Delsarte–Yudin and Cohn–Woo three-point bounds for 15 axes on ℝP⁵ with the Riesz repulsion 1/r⁴

N = 15 undirected axes in ℝ⁶ act as classical particles. Two at an angle θ have the distance r = sin θ. The energy E sums 1/r⁴ over all 105 pairs, and E₀ is its minimum.

Bounds are rounded outwards (lower ones down, upper ones up) after allowing for numerical error, which can move even a round value. The percentages that pairs and triples leave or close come from the printed bounds.

With t = cos²θ, a pair has f(t) = 1/(1 − t)². The zonal polynomials of ℝP⁵ are P₁ = (6t − 1)/5, P₂ = (80t² − 48t + 3)/35, P₃ = (112t³ − 120t² + 30t − 1)/21, P₄ = (2304t⁴ − 3584t³ + 1680t² − 240t + 5)/165, … By the addition theorem, each structure factor S_k = 1 + (2/15) Σ_pairs P_k(t) is a sum of squares. For h = Σ c_k P_k,
E = 112.5 c₀ − 7.5 h(1) + Σ_pairs (f − h) + 7.5 Σ_(k≥1) c_k S_k,
so E₀ ≥ 112.5 c₀ − 7.5 h(1) if h ≤ f and c₁, c₂, … ≥ 0.

Where should h touch f? The uniform moments are ⟨t^j⟩ = 1/6, 1/16, … If S₁ to S_m vanished, a particle's 14 partners would have Σ t^j = 15⟨t^j⟩ − 1 = 3/2, −1/16, … up to j = m. Rule m, the Gauss or Radau quadrature for these sums, puts w partners at each root t of a polynomial. As f's derivatives are nonnegative, its Hermite interpolant there is an h ≤ f. Each has c_k ≥ 0, and proves E₀ ≥ 7.5 Σ w f. The last column is the rule's own 1 + Σ w P_(m+1)(t), which no real configuration can make negative. All entries are calculated from the unrounded t and w.
m | polynomial | t (w) | f(t) | lower bound | S_(m+1)
1 | 28t − 3 | 3/28 (14) | 1.254 | 131.711 | 0.51
At m = 2, the rule has a root outside (0, 1). Rule 1 has S₃ = 1.6, S₄ = 0.53, S₅ = 1.2, S₆ = 0.98, S₇ = 0.90, and nothing negative up to k = 12, so by duality those degrees add nothing.

The tangent at t = 0.1 is, to 5 decimals,
h = 1.23457 + 2.74348(t − 0.1)
= 0.96022 + 2.74348t
= 1.41747 + 2.28624 P₁.
Here f − h = (t − 0.1)² f⁽²⁾(ξ)/2 ≥ 0, h(1) = 3.7037 and E₀ ≥ 131.68.

Rule 1 needs equiangular axes with Σ_z (x·z)(z·y) = (5/2) x·y. Among the 13 triangles on a pair, positive minus negative products of cosines would number (1/2)/√t = 1.5275, so 7.2638 would be positive, which isn't an integer. About one particle, each of its partners would see others at azimuthal cosines 0.247 (×7.264), −0.487 (×5.736), so (from the unrounded values) their structure factors on S⁴ would start 0, 0, 0.78, 0.39, 1.83, 1.61.

For three distinct particles x, y, z let u = x·y, v = x·z, p = y·z − uv and q = (1 − u²)(1 − v²). The zonal polynomials of the azimuths about x become Q₀ = 1, Q₁ = p, Q₂ = (5p² − q)/4, Q₃ = (7p³ − 3pq)/4, Q₄ = (21p⁴ − 14p²q + q²)/8, Q₅ = (33p⁵ − 30p³q + 5pq²)/8, … Averaged over triples, for i, j of the parity of k, M_k[i, j] = 13⟨u^i v^j Q_k⟩ + ⟨u^(i+j) (1 − u²)^k⟩ is positive semidefinite, by the same addition theorem, and the Gram determinant requires q ≥ p². A semidefinite program adds this up to total degree D, and interval arithmetic verifies its bound (D = 20 lost precision and is left out).
D | moments | nearest shells t (w) with w > 0.06, uncertified | lower bound | seconds
8 | 14 | 0.11 (14) | no gain | 0.1
12 | 33 | 0.11 (14) | no gain | 0.5
16 | 63 | 0.11 (14) | no gain | 1.3

The best of 1000 numerical descents has, numerically, the same distances around every particle. Its pairs lie at t = 0.080 (×45), 0.129 (×60), where f = 1.180, 1.318 (at the unrounded t). Its verified energy gives 131.711 ≤ E₀ ≤ 132.179. Pairs alone leave 0.35% of the upper bound. Triples close 0% of that at D = 8, 0% at D = 12 and 0% at D = 16, leaving 0.35%.